Choosing moments to bound the energy of a seven-site cluster with 12 bonds in the attractive Hubbard model

The seven sites have one orbital each, and the 12 bonds are 1–2–…–7, 1–3, 1–4, 1–6, 2–4, 2–6 and 3–6. The Hamiltonian is H = −t Σ hᵢⱼ + U Σ nᵢ↑nᵢ↓, where hᵢⱼ = Σσ (c†ᵢσ cⱼσ + h.c.) hops along a bond. Here t = −1 and U = −4, so energies are in units of |t|.

E₀ is the lowest energy of this finite lattice model with seven electrons. Which of 10 families of constraints raise a lower bound on it most?

Bounds are rounded outwards (lower ones down, upper ones up), and in the table of candidates, shares between 1.5% and 2% are rounded down. Unless stated otherwise, gaps and percentages come from the printed numbers.

The one-electron levels are −2.414, −1 (twice), −0.655, 0.414, 0.789 and 3.866, so seven free electrons leave an open shell, with one in the orbital at −0.655, at a total of −9.48. With the interaction, the best determinant found gives E₀ ≤ −17.9110, and a Lanczos vector of spin 1/2 over 1225 determinants gives E₀ ≤ −18.4522. Their difference, 0.5412, serves as the correlation energy.

A ground state chosen with total Sᶻ = ½ makes the matrix ⟨A†B⟩ positive semidefinite for A, B in any list of operators, and has ⟨A†(Σnᵢ − 7)⟩ = ⟨A†(Sᶻ − ½)⟩ = 0, so the least ⟨H⟩ under these conditions is a lower bound. The first list has 1, cᵢσ, nᵢ, nᵢ↑nᵢ↓, cᵢ↑cᵢ↓, the spins Sᵢ and their adjoints. Averaging over the six permutations of the sites that preserve H leaves 155 unknown moments, and the bound is −21.4839, which up to rounding is the free value plus U for three pairs. No state has the optimal moments found. They make site 1 empty, single and double with probabilities p₀ = 0.272, p₁ = 0.003 and p₂ = 0.725, for which Cauchy–Schwarz limits √(⟨h₁₂⟩² + ⟨h₁₃⟩² + ⟨h₁₄⟩² + ⟨h₁₆⟩²) to √(8p₁)(√p₀ + √p₂) = 0.21, yet they have √(1.095² + 1.095² + 0.527² + 0.517²) = 1.72.

At site 1 the equations of motion are
  [c₁↑, H] = c₂↑ + c₃↑ + c₄↑ + c₆↑ − 4n₁↓c₁↑,
  [n₁↓c₁↑, H] = −4n₁↓c₁↑ + (n₁↓c₂↑ − S⁻₁c₂↓ + c†₂↓c₁↑c₁↓) + (n₁↓c₃↑ − S⁻₁c₃↓ + c†₃↓c₁↑c₁↓) + (n₁↓c₄↑ − S⁻₁c₄↓ + c†₄↓c₁↑c₁↓) + (n₁↓c₆↑ − S⁻₁c₆↓ + c†₆↓c₁↑c₁↓).
They suggest some of these 10 candidates, each taken together with adjoints, spin-rotated images and i ↔ j:
- Hubbard operators: nᵢ↓cᵢ↑ on the 7 sites
- bond hops: c†ᵢσ cⱼσ′ on the 12 bonds
- bond pairs: cᵢσ cⱼσ′ on the 12 bonds
- charge-dressed electrons: nᵢcⱼ↑ on the 12 bonds
- pair-dressed holes: c†ⱼ↓cᵢ↑cᵢ↓ on the 12 bonds
- exchange operators: Sᵢ·Sⱼ on the 12 bonds
- spin-dressed Hubbard operators: Sᶻᵢ(nⱼ↓ − ½)cⱼ↑ + S⁻ᵢ(nⱼ↑ − ½)cⱼ↓ on the 12 bonds
- distant spin dressings: Sᶻᵢcₖ↑ + S⁻ᵢcₖ↓ on the 8 pairs i, k two bonds apart
- distant charge dressings: nᵢcₖ↑ on the 8 pairs i, k two bonds apart
- three-site density matrices: ρ ⪰ 0 on the 21 connected triples

Each round tries every candidate left. The table gives the share of the remaining gap that it closes, and the best is kept. A row ends when its family is kept. We stop after six rounds. Figures for sets whose bounds aren't printed use unrounded values.

candidate | round 1 | round 2 | round 3 | round 4 | round 5 | round 6
Hubbard operators | 77%
bond hops | 70% | 22% | 23% | 26% | 12% | 6%
bond pairs | <0.1% | 0% | 9% | 18% | 1% | 0.4%
charge-dressed electrons | <0.1% | 38% | 37% | 58%
pair-dressed holes | 0% | 30% | 38%
exchange operators | 0% | 0% | 0.3% | 0.4% | 0.2% | 0.4%
spin-dressed Hubbard operators | 10% | 10% | 19% | 15% | 11% | 13%
distant spin dressings | 1.8% | 13% | 7% | 11% | 15% | 19%
distant charge dressings | 0% | 17% | 19% | 20% | 42%
three-site density matrices | 65% | 53%

round | added | moments | largest block | seconds for the kept set | E₀ ≥ | gap/correlation energy
1 | Hubbard operators | 219 | 17 | 0.07 | −19.1471 | 128%
2 | three-site density matrices | 1443 | 17 | 4.2 | −18.7814 | 61%
3 | pair-dressed holes | 1535 | 29 | 4.1 | −18.6566 | 38%
4 | charge-dressed electrons | 1723 | 46 | 6.6 | −18.5374 | 16%
5 | distant charge dressings | 1960 | 54 | 7.8 | −18.5017 | 9.1%
6 | distant spin dressings | 2321 | 66 | 13 | −18.4924 | 7.4%

The charge-dressed electrons work together with the Hubbard operators: they raise the bound by 0.001 in round 1, but by 0.267 in round 2. Once the Hubbard operators are in, the gain from bond hops falls from 2.137 to 0.155. Leaving one family out of the final set multiplies its gap by 7.2 (Hubbard operators), 2.0 (three-site density matrices), 3.1 (pair-dressed holes), 3.4 (charge-dressed electrons), 1.81 (distant charge dressings) and 1.23 (distant spin dressings).

Here are some uncertified moments of the optima found, beside the symmetry-averaged trial state's. Spin correlations are left out where the energy needn't fix them yet.

moment | round 1 | round 2 | round 6 | trial state
⟨n₁⟩ | 1.383 | 1.412 | 1.486 | 1.513
⟨n₄⟩ | 0.936 | 0.877 | 0.873 | 0.883
⟨n₅⟩ | 0.488 | 0.353 | 0.276 | 0.228
⟨n₆⟩ | 0.986 | 0.991 | 1.018 | 1.033
⟨n₇⟩ | 0.443 | 0.543 | 0.376 | 0.318
⟨n₁↑n₁↓⟩ | 0.588 | 0.580 | 0.612 | 0.623
⟨n₄↑n₄↓⟩ | 0.322 | 0.276 | 0.239 | 0.227
⟨n₅↑n₅↓⟩ | 0.123 | 0.079 | 0.056 | 0.037
⟨n₆↑n₆↓⟩ | 0.332 | 0.320 | 0.307 | 0.303
⟨n₇↑n₇↓⟩ | 0.139 | 0.182 | 0.079 | 0.048
⟨h₁₂⟩ | −0.814 | −0.795 | −0.862 | −0.887
⟨h₁₄⟩ | −0.588 | −0.614 | −0.618 | −0.632
⟨h₁₆⟩ | −0.540 | −0.593 | −0.574 | −0.580
⟨h₄₅⟩ | −0.925 | −0.725 | −0.705 | −0.689
⟨h₅₆⟩ | −0.679 | −0.671 | −0.617 | −0.596
⟨S₁·S₂⟩ | – | −0.036 | −0.051 | −0.055
⟨S₁·S₄⟩ | – | −0.016 | −0.021 | −0.025
⟨S₁·S₆⟩ | – | −0.014 | −0.021 | −0.022
⟨S₄·S₅⟩ | – | −0.031 | −0.031 | −0.028

The mean occupations per one-electron orbital, each rounded on its own, are:

level | round 1 | round 2 | round 6 | trial state
−2.414 | 1.909 | 1.861 | 1.851 | 1.855
−1.000 | 1.789 | 1.810 | 1.917 | 1.956
−0.655 | 1.052 | 1.085 | 0.950 | 0.912
0.414 | 0.250 | 0.201 | 0.147 | 0.121
0.789 | 0.152 | 0.181 | 0.131 | 0.113
3.866 | 0.058 | 0.053 | 0.087 | 0.087

With the multipliers checked in interval arithmetic, the families kept give −18.4924 ≤ E₀ ≤ −18.4522. For other values of U, here is the bracket with the first list and Hubbard operators, and the share of it that one more family closes.

U | −8 | −2 | 1 | 2 | 4 | 8 | 16
E₀ ≤ | −29.057 | −13.708 | −7.592 | −6.215 | −4.380 | −2.636 | −1.432
E₀ ≥ | −30.264 | −13.973 | −7.748 | −6.691 | −5.501 | −4.015 | −2.512
bond hops | 9% | 45% | 41% | 38% | 33% | 27% | 28%
bond pairs | 0% | 0% | 0% | 6% | 8% | 6% | 6%
charge-dressed electrons | 28% | 56% | 37% | 27% | 17% | 14% | 13%
pair-dressed holes | 24% | 44% | 36% | 13% | 9% | 6% | 5%
exchange operators | 0% | 0% | 0% | 0% | 0% | 0% | 0%
spin-dressed Hubbard operators | 7% | 19% | 20% | 11% | 18% | 29% | 63%
distant spin dressings | 11% | 20% | 37% | 13% | 14% | 13% | 9%
distant charge dressings | 17% | 25% | 14% | 4% | 2% | 1% | 0.2%
three-site density matrices | 48% | 62% | 48% | 45% | 47% | 54% | 62%